Testing second-order perturbation theory for a particle on the 3-sphere

(a) A particle on the unit 3-sphere has H = −∇² + V with V = −(1/2) cos θ − cos²θ (ħ²/2m = 1), where θ is the angle from a pole. E₀ is its lowest energy. Let C be the energy through second order in P = V. First order is too high and the second-order term is negative, which suggests E₀ ≥ C. Prove or refute this.
(b) As in (a), with V = −(1/2) cos θ − 4 cos²θ.

Bounds are rounded outwards (lower ones down, upper ones up), and in the proof C is rounded towards E₀. Gaps and percentages come from the rounded numbers as printed.

(a) The ground state has no node, so work among functions of θ alone. Here ∇²ψ = ψ″ + 2ψ′ cot θ, with weight sin²θ. With c = cos θ ∈ [−1, 1], V = −c² − c/2.

Without P = −c² − c/2 the state is φ = 1, at energy 0. Averaging over the normalized measure, ⟨cⁿ⁺²⟩/⟨cⁿ⟩ = (n + 1)/(n + 4) and odd moments vanish, so ⟨c²⟩ = 1/4 and ⟨c⁴⟩ = 1/8. Then the first order is ⟨−c² − c/2⟩ = −1/4. The correction gφ solves −∇²g = c² + c/2 − 1/4, and matching powers gives g = c²/8 + c/6. The second order is
  ⟨g(P + 1/4)⟩ = ⟨−c⁴/8 − 11c³/48 − 5c²/96 + c/24⟩ = −1/64 − 5/384 = −11/384
so C = −1/4 − 11/384 = −107/384 > −0.2787.

Take ψ = 1 + c/5 + c²/5, so that ψ′ = (−2c/5 − 1/5) sin θ. Averaging over the normalized measure, ⟨cⁿ⁺²⟩/⟨cⁿ⟩ = (n + 1)/(n + 4) and odd moments vanish, so ⟨c²⟩ = 1/4, ⟨c⁴⟩ = 1/8 and ⟨c⁶⟩ = 5/64. Then
  norm = ⟨c⁴/25 + 2c³/25 + 11c²/25 + 2c/5 + 1⟩ = 1/200 + 11/100 + 1 = 223/200
  kinetic = ⟨−4c⁴/25 − 4c³/25 + 3c²/25 + 4c/25 + 1/25⟩ = −1/50 + 3/100 + 1/25 = 1/20
  potential = ⟨−c⁶/25 − c⁵/10 − 12c⁴/25 − 31c³/50 − 6c²/5 − c/2⟩ = −1/320 − 3/50 − 3/10 = −581/1600
and E₀ ≤ (1/20 − 581/1600)/(223/200) = −501/1784 < −0.2808. That is less than C, so the claim is false.

A valid lower bound. For real W(θ), integrating ‖ψ′ + Wψ‖² by parts gives H = A†A + U, with A = d/dθ + W and U = V + div W − W², where div W = W′ + 2W cot θ. As A†A ≥ 0, E₀ ≥ inf U, and a number lies under U if the difference can be written with no negative term. With W = (bc + a) sin θ, U = b²c⁴ + 2abc³ + (a² − b² + 4b − 1)c² + (−2ab + 3a − 1/2)c − a² − b, and inf U is largest near a = 0.185 and b = 0.253. For W = (c/4 + 11/60) sin θ,
  div W = c² + 11c/20 − 1/4 and W² = −c⁴/16 − 11c³/120 + 13c²/450 + 11c/120 + 121/3600
  U = c⁴/16 + 11c³/120 − 13c²/450 − c/24 − 1021/3600
  U + 3/10 = (c + 1)[(c − 5/12)²(c/16 + 13/160) + (263/115200 − 23c/19200)] ≥ 0
so E₀ ≥ −3/10 = −0.3.

So −0.3000 ≤ E₀ ≤ −0.2808, a gap of 1.6% of the zero-point energy (1.22). Numerically (uncertified) E₀ ≈ −0.28211. On the same scale the lower bound misses it by 1.5%, and the upper by 0.11%. C ≈ −0.27865 lies above the numerical E₀ by 0.28% of that scale.

(b) With c = cos θ ∈ [−1, 1], V = −4c² − c/2.

Without P = −4c² − c/2 the state is φ = 1, at energy 0. Averaging over the normalized measure, ⟨cⁿ⁺²⟩/⟨cⁿ⟩ = (n + 1)/(n + 4) and odd moments vanish, so ⟨c²⟩ = 1/4 and ⟨c⁴⟩ = 1/8. Then the first order is ⟨−4c² − c/2⟩ = −1. The correction gφ solves −∇²g = 4c² + c/2 − 1, and matching powers gives g = c²/2 + c/6. The second order is
  ⟨g(P + 1)⟩ = ⟨−2c⁴ − 11c³/12 + 5c²/12 + c/6⟩ = −1/4 + 5/48 = −7/48
so C = −1 − 7/48 = −55/48 > −1.1459.

Take ψ = 1 + c/3 + 2c²/3, so that ψ′ = (−4c/3 − 1/3) sin θ. Averaging over the normalized measure, ⟨cⁿ⁺²⟩/⟨cⁿ⟩ = (n + 1)/(n + 4) and odd moments vanish, so ⟨c²⟩ = 1/4, ⟨c⁴⟩ = 1/8 and ⟨c⁶⟩ = 5/64. Then
  norm = ⟨4c⁴/9 + 4c³/9 + 13c²/9 + 2c/3 + 1⟩ = 1/18 + 13/36 + 1 = 17/12
  kinetic = ⟨−16c⁴/9 − 8c³/9 + 5c²/3 + 8c/9 + 1/9⟩ = −2/9 + 5/12 + 1/9 = 11/36
  potential = ⟨−16c⁶/9 − 2c⁵ − 6c⁴ − 61c³/18 − 13c²/3 − c/2⟩ = −5/36 − 3/4 − 13/12 = −71/36
and E₀ ≤ (11/36 − 71/36)/(17/12) = −20/17 < −1.1764. That is less than C, so the claim is false.

A valid lower bound. With W = (bc + a) sin θ, U = b²c⁴ + 2abc³ + (a² − b² + 4b − 4)c² + (−2ab + 3a − 1/2)c − a² − b, and inf U is largest near a = 0.262 and b = 1.02. For W = (c + 1/4) sin θ,
  div W = 4c² + 3c/4 − 1 and W² = −c⁴ − c³/2 + 15c²/16 + c/2 + 1/16
  U = c⁴ + c³/2 − 15c²/16 − c/4 − 17/16
  U + 21/16 = c⁴ + c³/2 − 15c²/16 − c/4 + 1/4 = (c² + c/4 − 1/2)² ≥ 0
so E₀ ≥ −21/16 = −1.3125.

So −1.3125 ≤ E₀ ≤ −1.1764, a gap of 4.1% of the zero-point energy (3.32). Numerically (uncertified) E₀ ≈ −1.17964. On the same scale the lower bound misses it by 4.0%, and the upper by 0.098%. C ≈ −1.14583 lies above the numerical E₀ by 1.0% of that scale.